One electron on the bare nuclei of C₂H₃NO (SMILES C=CN=O)

The 7 nuclei of C₂H₃NO are fixed by this idealized Z-matrix, in bohr and degrees:
C1
C2 C1 2.55
N3 C2 2.5 C1 121
O4 N3 2.35 C2 114 C1 180
H5 C1 2.05 C2 122 N3 0
H6 C1 2.05 C2 121 N3 180
H7 C2 2.05 C1 119 H5 180
One nonrelativistic electron in ℝ³ has H = −½Δ − Σ Zᵢ/rᵢ in atomic units. We enclose the deepest levels of this ion, C₂H₃NO²⁹⁺.

Bounds are rounded outwards (lower ones down, upper ones up). Percentages come from the printed numbers.

Near a nucleus Z, the other 6 attract by Φ + U₁ + U₂ + …, where the multipole Uₗ has the angular mean square (Mₗrˡ)²/(2l+1), so M₁ is the field. Its 1s level should be near e = −Z²/2 − Φ. Distances are shown rounded, but all sums use them unrounded.
C1: Φ = 6/2.55 + 7/4.40 + 8/6.44 + 2×1/2.05 + 1/3.97 ≈ 6.415, so e ≈ −24.415. The fields, 0.92 from C2, 0.36 from N3, 0.24 from H5, 0.24 from H6 and 2 more, combine to M₁ = 1.25; M₂ = 0.467 and M₃ = 0.216.
C2: Φ = 6/2.55 + 7/2.5 + 8/4.07 + 1/4.03 + 1/4.01 + 1/2.05 ≈ 8.105, so e ≈ −26.105. The fields, 1.1 from N3, 0.92 from C1, 0.48 from O4, 0.24 from H7 and 2 more, combine to M₁ = 0.976; M₂ = 0.655 and M₃ = 0.307.
N3: Φ = 6/4.40 + 6/2.5 + 8/2.35 + 1/4.94 + 1/6.26 + 1/3.95 ≈ 7.785, so e ≈ −32.285. The fields, 1.4 from O4, 0.96 from C2, 0.31 from C1, 0.064 from H7 and 2 more, combine to M₁ = 1.38; M₂ = 0.709 and M₃ = 0.359.
O4: Φ = 6/6.44 + 6/4.07 + 7/2.35 + 1/7.26 + 1/8.08 + 1/4.50 ≈ 5.869, so e ≈ −37.869. The fields, 1.3 from N3, 0.36 from C2, 0.14 from C1, 0.049 from H7 and 2 more, combine to M₁ = 1.78; M₂ = 0.614 and M₃ = 0.236.

Cutting space into disjoint balls and their exterior, with Neumann conditions, lowers every level. For a nucleus alone in a ball of radius d, the slopes of hydrogen's regular s and p solutions at Zd give floors, in units of Z²: O (d = 1) has its first two levels above −0.501×64 and −0.159×64; N (d = 0.8) has its first two levels above −0.503×49 and −0.181×49; C (d = 0.9) has its first two levels above −0.504×36 and −0.183×36; H (d = 0.6) has no level under −2.557. In N3's ball the others attract by at most Σ Z/(distance − 0.8) ≈ 6/3.60 + 6/1.7 + 8/1.55 + 1/4.14 + 1/5.46 + 1/3.15, which rounds up to 11.2. The exterior's potential is harmonic, so it is lowest on some ball's surface. For each ball, here are that attraction, the floors under its first two levels, and the floor under the potential on its surface.
ball | others | first | second | surface
C1 | 9.2 | −27.4 | −15.8 | −15.9
C2 | 12.1 | −30.3 | −18.7 | −18.8
N3 | 11.2 | −35.9 | −20.1 | −20.0
O4 | 8.9 | −41.0 | −19.1 | −16.9
H7 (the worst H) | 10.6 | −13.2 | – | −12.3
So at most 4 levels lie under ρ = −20.1, set by N3's second level, and the ground energy is at least −41, against −450 for the united atom.

With that count, Temple's lower bound lies about σ²/(−20.1 − e) under the energy of a trial function with variance σ². A plain 1s has σ² ≈ M₁²/Z² + 9M₂²/2Z⁴ + 45M₃²/Z⁶. The factor 1 + Σ Uₗ(1/(lZ²) + r/((l+1)Z)), over l ≤ L, cancels those multipoles and gains about 9M₁²/4Z⁴ + 15M₂²/2Z⁶ + 525M₃²/8Z⁸.
C1: σ² ≈ 1.25²/36 + 0.467²/288 + 0.216²/1037 ≈ 0.044, and with every remainder bounded it is at most 0.045, costing 0.045/4.32 = 0.010. Polarizing gains 0.0027 + 3.5×10⁻⁵ + 1.8×10⁻⁶, and leaves σ² ≤ 0.0012, 0.00016, 8.9×10⁻⁵ for L = 1, 2, 3.
C2: σ² ≈ 0.976²/36 + 0.655²/288 + 0.307²/1037 ≈ 0.028, and with every remainder bounded it is at most 0.029, costing 0.029/6.01 = 0.0048. Polarizing gains 0.0017 + 6.9×10⁻⁵ + 3.7×10⁻⁶, and leaves σ² ≤ 0.0018, 0.00018, 4.9×10⁻⁵ for L = 1, 2, 3.
N3: σ² ≈ 1.38²/49 + 0.709²/534 + 0.359²/2614 ≈ 0.040, and with every remainder bounded it is at most 0.040, costing 0.040/12.2 = 0.0033. Polarizing gains 0.0018 + 3.2×10⁻⁵ + 1.5×10⁻⁶, and leaves σ² ≤ 0.0011, 9.7×10⁻⁵, 3.2×10⁻⁵ for L = 1, 2, 3.
O4: σ² ≈ 1.78²/64 + 0.614²/910 + 0.236²/5825 ≈ 0.050, and with every remainder bounded it is at most 0.051, costing 0.051/17.8 = 0.0029. Polarizing gains 0.0017 + 1.1×10⁻⁵ + 2.2×10⁻⁷, and leaves σ² ≤ 0.00058, 4.0×10⁻⁵, 2.6×10⁻⁵ for L = 1, 2, 3.

Lehmann's method treats the 4 functions together: if (H−λ)(H−ρ) is negative on the span of m of them, m levels lie between λ and ρ. Terms between sites are bounded by Cauchy–Schwarz. This and Ritz's upper bounds take 0.4 s of interval arithmetic. The table has each level's enclosure without polarization, its widths before rounding as L grows, and the best enclosure.
level | near | L=0 | widths at L=1, 2, 3 | best | width/Φ
1 | O4 | [−37.8716, −37.8686] | 3×10⁻⁵, 2×10⁻⁶, 1×10⁻⁶ | [−37.870452, −37.870450] | 3×10⁻⁵%
2 | N3 | [−32.2882, −32.2849] | 8×10⁻⁵, 8×10⁻⁶, 2×10⁻⁶ | [−32.286721, −32.286718] | 4×10⁻⁵%
3 | C2 | [−26.1093, −26.1045] | 0.0003, 3×10⁻⁵, 9×10⁻⁶ | [−26.106284, −26.106274] | 0.0001%
4 | C1 | [−24.425, −24.414] | 0.0003, 4×10⁻⁵, 2×10⁻⁵ | [−24.41730, −24.41727] | 0.0005%

The C levels spread over at least 1.68, from C2 up to C1. To more digits C1's e is in [−24.4145179, −24.4145178], so level 4 lies between 0.00275 and 0.00279 below it. The balls' −41 was 8.3% too low.